Stacking of close-packed layers, with J₁, J₂, J₄ and K

An infinite stack of close-packed layers has each layer in position A, B or C, unlike the one below. Let σᵢ = +1 if the step to layer i is A→B, B→C or C→A, and −1 otherwise. The energy is the sum over i of w = −J₁σᵢ₋₁σᵢ − J₂σᵢ₋₂σᵢ − J₄σᵢ₋₄σᵢ − Kσᵢ₋₄σᵢ₋₃σᵢ₋₁σᵢ. Bound the least energy per layer, E₀, over all sequences, for (J₁, J₂, J₄, K) = (2, 2, −1, −2), (2, 1, −2, −2) and (1, −3, 2, −3).

Call a layer h if its two neighbours have the same position, and c otherwise. Then σ changes sign exactly at the h layers, so the letters fix every term. A sequence is a walk v → v′ on 8 states, the last three symbols, and w(x) is the cost of appending x. For any function u, u(v′) − u(v) telescopes, so E₀ ≥ min [w + u(v′) − u(v)] over all steps. Any cycle's mean cost is an upper bound, and the best u reaches the minimum mean cycle.

For (2, 2, −1, −2), no step is cheaper than appending c to hcc, so E₀ ≥ −2 − 2 − 1 − 2 = −7. Howard's policy iteration chooses one step p from each state, at first the cheapest. It keeps the best cycle, reroutes the states that miss it, and solves u(v) = w − (cycle mean) + u(v′) along p. The next round takes the steps of least w + u(v′). The table gives each round's p, after rerouting, and its u.

v | w(c) | w(h) | p₁ | u₁ | p₂ | u₂
ccc | −1 | 1 | c | 0 | h | 0
cch | 1 | −1 | h | −14 | h | −4
chc | −3 | 3 | c | −8 | c | −4
chh | 3 | −3 | h | −14 | h | −6
hcc | −7 | 7 | c | −6 | c | −4
hch | −1 | 1 | c | −8 | h | −2
hhc | −5 | 5 | c | −10 | c | −6
hhh | −3 | 3 | c | −12 | c | −6

Gaps are relative to the full range of the energy per layer, from the minimum to the maximum mean cycle, 6.
Round 1: repeating (c) = 3C gives E₀ ≤ −1. The worst step, ccc → cch, gives E₀ ≥ 1 − 14 = −13, a gap of 200%.
Round 2: repeating (hhhccc) = 12H gives E₀ ≤ −3. Take u = u₂. Then no excess Δ = w + u(v′) − u(v) + 3 is negative:

v | u | Δ(c) | Δ(h)
ccc | 0 | 2 | 0
cch | −4 | 4 | 0
chc | −4 | 0 | 8
chh | −6 | 6 | 0
hcc | −4 | 0 | 10
hch | −2 | 0 | 0
hhc | −6 | 0 | 12
hhh | −6 | 0 | 6

Δ vanishes along hhh → hhc → hcc → ccc → cch → chh → hhh, which repeats (ccchhh), the polytype 12H with layers ABCABABACBAB, so E₀ = (J₄ + 3K − J₂)/3 = −3. No other cycle ties. A cheapest fault, …(ccchhh) cccchhh (ccchhh)…, pays 2 on ccc → ccc. Now vary J₄ alone. As E₀ is concave, certificates at the crossings and limits (not shown) prove the whole table.

a ground state | E₀ | range
(ccch) = 8H | J₄ − 1 | J₄ ≤ −5/2
(ccchhh) = 12H | (J₄ − 8)/3 | −5/2 ≤ J₄ ≤ 1/2
(c) = 3C | −2 − J₄ | J₄ ≥ 1/2

For (2, 1, −2, −2), no step is cheaper than appending c to hcc, so E₀ ≥ −2 − 1 − 2 − 2 = −7.

v | w(c) | w(h) | p₁ | u₁
ccc | 1 | −1 | h | 0
cch | −1 | 1 | c | −2
chc | −3 | 3 | c | −4
chh | 3 | −3 | h | −6
hcc | −7 | 7 | c | −4
hch | −1 | 1 | c | −2
hhc | −3 | 3 | c | −4
hhh | −5 | 5 | c | −6

Round 1: repeating (hccc) = 8H gives E₀ ≤ −3. Take u = u₁. Then no excess Δ = w + u(v′) − u(v) + 3 is negative:

v | u | Δ(c) | Δ(h)
ccc | 0 | 4 | 0
cch | −2 | 0 | 0
chc | −4 | 0 | 8
chh | −6 | 8 | 0
hcc | −4 | 0 | 12
hch | −2 | 0 | 0
hhc | −4 | 0 | 8
hhh | −6 | 0 | 8

Δ vanishes along cch → chc → hcc → ccc → cch, which repeats (ccch), the polytype 8H with layers ABCABACB, so E₀ = (2J₄ − J₁)/2 = −3. Other cycles, such as (ccchhh) = 12H, have no excess either. In all, 8 steps on 7 states lie on such cycles. The largest eigenvalue of their adjacency matrix is the root 1.1510 of x⁶ − x² − 1, whose logarithm, 0.141, is the residual entropy per layer. Now vary J₄ alone.

a ground state | E₀ | range
(ccch) = 8H | J₄ − 1 | J₄ ≤ −2
(ccchhh) = 12H | (J₄ − 7)/3 | −2 ≤ J₄ ≤ 1
(c) = 3C | −1 − J₄ | J₄ ≥ 1

For (1, −3, 2, −3), no step is cheaper than appending c to hch, so E₀ ≥ −1 − 3 − 2 − 3 = −9.

v | w(c) | w(h) | p₁ | u₁ | p₂ | u₂
ccc | 3 | −3 | h | 14 | h | 14
cch | 1 | −1 | c | 9 | c | 9
chc | 7 | −7 | h | 0 | h | 0
chh | −3 | 3 | c | 26 | c | 15
hcc | 1 | −1 | h | 16 | h | 16
hch | −9 | 9 | c | −1 | c | −1
hhc | −3 | 3 | c | 21 | h | 10
hhh | −5 | 5 | c | 24 | c | 13

Gaps are relative to the full range, 13.
Round 1: repeating (hc) = 4H gives E₀ ≤ −8. The worst step, hhc → hch, gives E₀ ≥ 3 − 1 − 21 = −19, a gap of 85%.
Round 2: repeating (hc) = 4H gives E₀ ≤ −8. Take u = u₂. Then no excess Δ = w + u(v′) − u(v) + 8 is negative:

v | u | Δ(c) | Δ(h)
ccc | 14 | 11 | 0
cch | 9 | 0 | 13
chc | 0 | 31 | 0
chh | 15 | 0 | 9
hcc | 16 | 7 | 0
hch | −1 | 0 | 33
hhc | 10 | 11 | 0
hhh | 13 | 0 | 13

Δ vanishes along hch → chc → hch, which repeats (ch), the polytype 4H with layers ABCB, so E₀ = J₂ − J₄ + K = −8. No other cycle ties. A cheapest fault, …(ch) cchch (ch)…, pays 31 on chc → hcc. Now vary J₂ alone.

a ground state | E₀ | range
(ch) = 4H | J₂ − 5 | J₂ ≤ 2
(ccchhh) = 12H | (−7 − J₂)/3 | 2 ≤ J₂ ≤ 7/2
(c) = 3C | −J₂ | J₂ ≥ 7/2